Onsager's lower bound for At³⁹⁺

At³⁹⁺ (palladium-like astatine) has 46 electrons and a fixed nucleus, with H = Σᵢ(−½∇ᵢ² − 85/rᵢ) + W (continuum, nonrelativistic, atomic units), where W sums 1/rᵢⱼ over 1035 pairs. Bound its lowest energy E by replacing W with a one-electron potential.

Bounds are rounded outwards (lower ones down, upper ones up). Gaps and percentages come from the printed numbers.

The Hartree–Fock determinant [Kr] 4d¹⁰ ¹S gives E ≤ −20377. Its repulsion, 4733, is a spherical Hartree energy of 5048 less X = 315 for exchange and self-interaction. Dropping W leaves hydrogenic shells with 2, 8, 18 and 18 electrons, so E ≥ −85²(2/2 + 8/8 + 18/18 + 18/32) ≥ −25740.

Smear each electron into a unit cloud ∝ exp(−|x − xᵢ|²/s²). By Newton's theorem two clouds repel by at most 1/rᵢⱼ, and the 46 clouds minus any screening charge σ have positive Coulomb energy, a square that we drop. If σ is a sum of Gaussians with charges q and radii a,

W ≥ Σᵢu(rᵢ) − D,  u(r) = Σq erf(r/√(a² + s²))/r − 1/(√(2π)s),  D = ΣΣqq′/√(π(a² + a′²)).

The electrons are now independent, so E is at least the sum of the 46 lowest levels of −½∇² − 85/r + u, less D. One Gaussian, with q = 39.7, a = 0.14 and s = 0.043, makes u = 39.7 erf(r/√0.021449)/r − 1/(0.043√(2π)) and D = 39.7²/(0.14√(2π)) ≤ 4491.21. Sturm counts bound the levels from below, per electron: 1s² −3317.86, 2s² −631.52, 2p⁶ −624.81, 3s² −199.40, 3p⁶ −191.35, 3d¹⁰ −172.85, 4s² −99.71, 4p⁶ −95.93, 4d¹⁰ −88.02, so E ≥ −16578.22 − 4491.21 ≥ −21070.

Mean radii run from 0.018 to 0.38, so let each electron take, at each r, the allowed s that makes u largest. Each row refits the parameters (the first four rows start from the later ones), and its gap is measured from −20377.

Gaussians in σ | total charge | allowed widths | E ≥ | gap | gap/X | seconds
1 | 39.7 | 0.043 | −21070 | 693 | 2.20 | 0.6
3 | 46.1 | 0.037 | −20904 | 527 | 1.67 | 0.5
4 | 46 | 0.024, 0.068 | −20755 | 378 | 1.20 | 0.6
4 | 46.12 | 0.02, 0.043, 0.1 | −20714 | 337 | 1.07 | 0.7
1 | 38.6 | all | −20930 | 553 | 1.76 | 0.3
2 | 44.6 | all | −20701 | 324 | 1.03 | 0.4
3 | 45.7 | all | −20678 | 301 | 0.956 | 1
4 | 45.8 | all | −20676 | 299 | 0.949 | 2

Of the first row's gap, more Gaussians alone remove 24%, free widths alone 20%, and both 57%.

With the single width 0.037, (q, a) = (5.3, 0.047), (16.6, 0.11), (24.2, 0.3) gives D ≤ 4741.75 and, per electron, the lower bounds 1s² −3276.92, 2s² −615.86, 2p⁶ −603.44, 3s² −198.22, 3p⁶ −190.06, 3d¹⁰ −171.93, 4s² −90.99, 4p⁶ −87.16, 4d¹⁰ −79.42, so E ≥ −16161.44 − 4741.75 ≥ −20904.

The last row's (q, a) = (1.6, 0.017), (5.7, 0.047), (16, 0.12), (22.5, 0.31) gives D ≤ 4895.58 (the unrounded sum of self-energies near 60.1, 276, 851, 651 and cross terms near 206, 238, 131, 799, 462, 1222). At a few radii, with one term for each Gaussian and the smeared electron's self-energy last, adding the terms as rounded:

r | best s | u(r) | screened charge 85 − ru
0.01 | 0.012 | 81 + 131 + 149 + 82 − 33 = 410 | 80.9
0.02 | 0.015 | 63 + 124 + 148 + 82 − 27 = 390 | 77.2
0.05 | 0.023 | 31.6 + 93.9 + 139.9 + 81.0 − 17.3 = 329.1 | 68.5
0.1 | 0.038 | 16.0 + 55.9 + 118.2 + 78.6 − 10.5 = 258.2 | 59.2
0.2 | 0.066 | 8.0 + 28.5 + 76.9 + 70.6 − 6.0 = 178.0 | 49.4
0.5 | 0.17 | 3.20 + 11.40 + 31.98 + 42.95 − 2.35 = 87.18 | 41.4
1 | 0.41 | 1.60 + 5.70 + 15.99 + 22.37 − 0.97 = 44.69 | 40.3

Its lowest levels, beside those of the bare nucleus:

subshell | electrons | −85²/2n² | level ≥ | running sum
1s | 2 | −3613 | −3219.19 | −6438.38
2s | 2 | −903 | −604.58 | −7647.54
2p | 6 | −903 | −586.92 | −11169.06
3s | 2 | −401 | −194.67 | −11558.40
3p | 6 | −401 | −186.11 | −12675.06
3d | 10 | −401 | −169.90 | −14374.06
4s | 2 | −226 | −85.58 | −14545.22
4p | 6 | −226 | −81.66 | −15035.18
4d | 10 | −226 | −74.44 | −15779.58

So E ≥ −15779.58 − 4895.58 ≥ −20676, and the gap of 299 is 1.5% of the upper bound's size and 6.3% of the repulsion. Deleting each Gaussian in turn, without refitting, costs 57, 317, 978 and 686.

Evaluating each step in the determinant splits the gap (uncertified):

source | first row | last row
smearing | 305.9 | 131.4
square: clouds about their mean | 221.9 | 164.0
square: that mean minus σ | 149.0 | 0.4
the rest: orbital relaxation, mesh and rounding | 16.2 | 3.2

The hole energy, u minus the potential of σ, stands in for exchange. Per electron:

orbital | ⟨r⟩ | s there | exchange | hole energy | ratio
1s | 0.018 | 0.014 | −29.9 | −45.4 | 1.5
2s | 0.075 | 0.031 | −12.4 | −21.5 | 1.7
2p | 0.063 | 0.027 | −12.4 | −23.9 | 1.9
3s | 0.19 | 0.063 | −6.08 | −11.1 | 1.8
3p | 0.18 | 0.060 | −5.94 | −11.8 | 2.0
3d | 0.15 | 0.051 | −5.79 | −12.5 | 2.2
4s | 0.38 | 0.12 | −3.17 | −5.86 | 1.8
4p | 0.37 | 0.12 | −2.99 | −5.99 | 2.0
4d | 0.36 | 0.12 | −2.63 | −6.06 | 2.3

Summed over the determinant's electrons, hole energies overshoot exchange by 31, 87, 112 and 58 in shells n = 1, 2, 3 and 4. The gap is 4.1 times the 4d orbital's binding energy, 72.1, far too coarse for ionization energies.